Bound states of a waveguide junction with three leads

· A · · ↑ ·
← B C D E ·
· · F G H I
· J K L · ↓
M N O · · ·
· P · · · ·

A to P are unit squares. Each arrow continues its row or column to infinity. With hard walls, bound the eigenvalues λₙ of −∇² below the continuum.

Bounds are rounded outwards (lower ones down, upper ones up). Gaps and binding energies come from the printed numbers.

The leads are 1 wide, so the continuum's edge is π² = 9.869604. Hersch's method gives each shared border its own number p, and adds p∫ψ² over that border to the energy on one side and −p∫ψ² on the other, which changes nothing in total. Each piece then separates into intervals with these Robin coefficients at their ends (∞ at walls), and λ₁ is at least the lowest piece's level. The table gives each interval's two coefficients and its ground state, with rounded constants and coordinates measured within the piece, and adds up the exact levels, each rounded down.

piece | x ends: ground state | y ends: ground state | level ≥
A | (∞, ∞): sin(πx) | (−2.8, ∞): sinh(2.78(1−y)) | 9.86 − 7.72 = 2.14
B | (2.77, −1.9): sinh(1.88x + 0.83) | (∞, 2.8): sin(2.43y) | −3.55 + 5.89 = 2.34
C | (1.9, −0.4): sin(0.698x + 0.35) | (−0.3, ∞): sin(1.35(1−y)) | 0.48 + 1.82 = 2.30
D | (0.4, 0.3): cos(0.812x − 0.46) | (−0.4, ∞): sin(1.26(1−y)) | 0.65 + 1.59 = 2.24
E | (−0.3, ∞): sin(1.35(1−x)) | (−0.6, 2.77): sin(0.541(1−y) + 0.19) | 1.82 + 0.29 = 2.11
F | (∞, −0.2): sin(1.43x) | (−0.1, 0.3): cos(0.399y + 0.25) | 2.05 + 0.15 = 2.20
G | (0.2, 1.2): cos(1.04x − 0.19) | (0.8, 0.4): cos(1.03y − 0.66) | 1.09 + 1.06 = 2.15
H | (−1.2, 2): sinh(1.13(1−x) + 0.64) | (∞, 0.6): sin(1.88y) | −1.29 + 3.53 = 2.24
I | (−2, ∞): sinh(1.92(1−x)) | (2.77, ∞): sin(2.42(1−y)) | −3.67 + 5.87 = 2.20
J | (∞, −1.2): sinh(0.790x) | (0.2, ∞): sin(1.69(1−y)) | −0.63 + 2.85 = 2.22
K | (1.2, 0.4): cos(1.14x − 0.81) | (1.1, 0.1): cos(0.958y − 0.85) | 1.31 + 0.91 = 2.22
L | (−0.4, ∞): sin(1.26(1−x)) | (∞, −0.8): sin(0.759y) | 1.59 + 0.57 = 2.16
M | (∞, −2.8): sinh(2.78x) | (∞, ∞): sin(πy) | −7.72 + 9.86 = 2.14
N | (2.8, −0.1): sin(1.10x + 0.38) | (2.8, −0.2): sin(1.03y + 0.35) | 1.22 + 1.05 = 2.27
O | (0.1, ∞): sin(1.63(1−x)) | (∞, −1.1): sinh(0.553y) | 2.66 − 0.31 = 2.35
P | (∞, ∞): sin(πx) | (∞, −2.8): sinh(2.78y) | 9.86 − 7.72 = 2.14

The leads at B, E and I, with p = −2.77, have π² − 2.77² ≥ 2.19. So λ₁ ≥ 2.11.

Cutting off a lead 1.5 widths down with a Robin wall of coefficient κ leaves a tail that costs at least its threshold minus κ². So λₙ is at least the smaller of that and the cut region's n-th level, which finite elements bound by Lehmann–Goerisch. The same functions, with tails that decay at the rate κ, give upper bounds. Binding is the edge minus the upper bound.

n | κ | lower | upper | binding/edge | gap/binding
1 | 2.713 | 2.50694 | 2.50697 | 74.6% | 0.00041%
2 | 2.449 | 3.86628 | 3.86633 | 60.8% | 0.00083%
3 | 2.126 | 5.34779 | 5.34787 | 45.8% | 0.0018%
4 | 1.865 | 6.39038 | 6.39047 | 35.3% | 0.0026%
5 | 1.355 | 8.03028 | 8.03046 | 18.6% | 0.0098%
6 | 1.152 | 8.54004 | 8.54025 | 13.5% | 0.016%
7 | 0.8504 | 9.14574 | 9.14619 | 7.33% | 0.062%
8 | 0.09315 | 9.860838 | 9.860906 | 0.088% | 0.78%

Neumann cuts at the arrows' tails leave level 9 at or above 11.27, so exactly eight levels lie below the edge. The maps give the trial probabilities in percent (uncertified), with the sign of ψ, or ± where both signs matter.

n = 1, with under 1% in the leads:
 · <1  ·  ·  ·  ·
 · <1  6 15  5  ·
 ·  · 17 32  6 <1
 ·  1 10  6  ·  ·
<1  1  1  ·  ·  ·
 · <1  ·  ·  ·  ·

n = 2, with under 1% in the leads:
  ·  <1   ·   ·   ·   ·
  ·  <1  −1  −6  −4   ·
  ·   ·  ±1  −4  −3  <1
  · +15 +26  +2   ·   ·
 +1 +21 +15   ·   ·   ·
  ·  +1   ·   ·   ·   ·

n = 3, with 1% in the leads:
  ·  <1   ·   ·   ·   ·
  ·  <1  −2  +8 +18   ·
  ·   · −13  ±8 +15  +1
  ·  +4  ±6  −5   ·   ·
 +1 +13  +4   ·   ·   ·
  ·  +1   ·   ·   ·   ·

n = 4, with 1% in the leads:
  ·  +1   ·   ·   ·   ·
  ·  +7 +28  +9  −2   ·
  ·   ·  ±8  ±7  −7  −1
  ·  +1  −8  −9   ·   ·
 +1  +8  ±1   ·   ·   ·
  ·  +1   ·   ·   ·   ·

n = 5, with 9% in the leads (rounding makes the sum 102%):
  ·  +8   ·   ·   ·   ·
  · +39  +6  ±1  +4   ·
  ·   ·  ±1  −6  +4  +2
  ·  ±1  +7  <1   ·   ·
 −2  −9  ±1   ·   ·   ·
  ·  −2   ·   ·   ·   ·

n = 6, with 6% in the leads:
  ·  +3   ·   ·   ·   ·
  · +11  ±2  −9  −6   ·
  ·   ·  ±1 +11  +5  +3
  ·  −2 −11  +4   ·   ·
 +4 +16  ±2   ·   ·   ·
  ·  +4   ·   ·   ·   ·

n = 7, with 25% in the leads:
  ·  −2   ·   ·   ·   ·
  ·  −5  +4  ±3  −4   ·
  ·   ·  +4  −2 +13 +34
  ·  <1  ±1  −2   ·   ·
 <1  −1  <1   ·   ·   ·
  ·  <1   ·   ·   ·   ·

n = 8, with 73% in the leads:
 · <1  ·  ·  ·  ·
 · <1 <1 ±1 +8  ·
 ·  · +3 −4 −1 <1
 · −1 ±2 +1  ·  ·
+1 +3 −1  ·  ·  ·
 · +1  ·  ·  ·  ·